⁴⁵Sc in the f7/2–p3/2 shell model with a surface delta force, spin 1/2

⁴⁵Sc is modelled as one proton and four neutrons outside an inert ⁴⁰Ca core, in the finite basis of the orbits 0f7/2 and 1p3/2 at ε = 0 and 2.1 MeV. They interact only through the surface delta force −4πA δ(Ω₁₂), with all radial integrals set to 1 and A = 0.4 MeV for pairs of isospin 0 and 0.5 MeV for isospin 1. Bound E, the lowest of the 31 levels with spin I = 1/2.

Bounds are rounded outwards (lower ones down, upper ones up). Gaps come from the printed numbers.

Diagonal elements of the interaction V, in MeV:
f7/2–f7/2, J = 0…7: −2.00, −0.84, −0.48, −0.39, −0.23, −0.38, −0.12, −0.65
f7/2–p3/2, J = 2…5: −0.55, −0.61, −0.05, −1.07 (T = 0) and −1.03, 0, −0.32, 0 (T = 1)
p3/2–p3/2, J = 0…3: −1.00, −0.48, −0.20, −0.48
Between J = 0 pairs in f7/2, p3/2, V ≈ [−2.00, −1.41; −1.41, −1.00].

Average over all determinants of protons (f7/2)¹, neutrons (f7/2)⁴. Pair counts times means of the unrounded V, isospin 0 then 1, are 2.25·(−0.5333) + 7.75·(−0.2857) for f7/2–f7/2. With Σε = 0, this centroid, taken without regard to spin, is −3.41.

H is the sum over 10 pairs of V + (ε₁ + ε₂)/4, whose lowest eigenvalues, with their (J, T), are at least −2.722 (0, 1), −1.325 (2, 1), −1.091 (5, 0) and −1.076 (1, 0). So E ≥ 10·(−2.722) ≥ −27.22. By Sasaki's bound one pair state holds at most (5 − 1)/2 = 2 pairs, so filling the multiplets gives E ≥ 6·(−2.722) + 4·(−1.325) ≥ −21.64.

Minimizing ⟨H⟩ over two-body density matrices that obey necessary conditions gives a lower bound. Coupled to good angular momentum, the matrix has 30 entries, with ⟨I²⟩ = 3/4 and ⟨T²⟩ ≥ 15/4. D, Q and G require ⟨O†O⟩ ≥ 0 for O = aa, a†a† and a†a, and T1 and T2 require ⟨O†O + OO†⟩ ≥ 0 for a†a†a† and a†a†a, in blocks labelled by the rank and isospin of O. Where a row's optimum clearly violates a block not yet imposed, one is named. The last row gives up isospin averaging, to fix exactly Z = 1 valence proton.
conditions | blocks, largest size | E ≥ | gap | violated eigenvalue | time
D | 12, 3 | −17.87 | 510% | G(1, 0): −0.42 | 10 ms
DQ | 24, 3 | −17.87 | 510% | G(1, 0): −0.42 | 20 ms
DG | 28, 4 | −9.96 | 176% | T2(3/2, 1/2): −0.044 | 30 ms
DQG | 40, 4 | −9.96 | 176% | T2(3/2, 1/2): −0.044 | 30 ms
+T1 | 58, 12 | −9.96 | 176% | T2(3/2, 1/2): −0.044 | 70 ms
+T2 | 79, 34 | −9.16 | 143% | – | 0.3 s
+sharp Z | 86, 68 | −7.47 | 71% | – | 2 s
From above, diagonalization (579 states, 60 ms) gives −5.78. So −7.47 ≤ E ≤ −5.78 MeV, with the lower bound from the +sharp Z row, whose own certificate isn't printed. Gaps to that upper bound are shares of 2.37 MeV, the trial state's gain below the centroid.

In the trial state, the DQG certificate's squares make up its gap of 4.18 MeV (G 73%, D 27%). Of its 16 G blocks, these matter most. Listed, from unrounded values, are the lowest eigenvalue at the DQ optimum, the MeV lost if the block is dropped, its squares' value in the trial state, and the main transitions in its leading square.
block | eigenvalue | loss | value | transitions
(3, 0) | −0.42 | 1.2 | 1.17 | 71% f7/2→f7/2, 26% p3/2→p3/2
(5, 0) | −0.34 | 1.1 | 1.66 | 59% p3/2→f7/2, 22% f7/2→f7/2, 19% f7/2→p3/2
(1, 0) | −0.42 | 0.082 | 0.06 | 100% f7/2→f7/2
(7, 0) | −0.25 | 0.022 | 0.14 | 100% f7/2→f7/2

The orbits' occupations (uncertified), and the number of pairs in the fullest J = 0 isotriplet:
optimum | f7/2 | p3/2 | pairs
DQ | 3.87 | 1.13 | 6.16
DQG | 4.25 | 0.75 | 2.09
+T1 | 4.25 | 0.75 | 2.09
+T2 | 4.36 | 0.64 | 1.79
diagonalization | 4.30 | 0.70 | 0.18

With ⟨H⟩ ≤ −5.77 (just above the upper bound) added, the last rung proves that the lowest state has, on average, 3.21 to 5.00 nucleons in f7/2 and 0.00 to 1.79 in p3/2.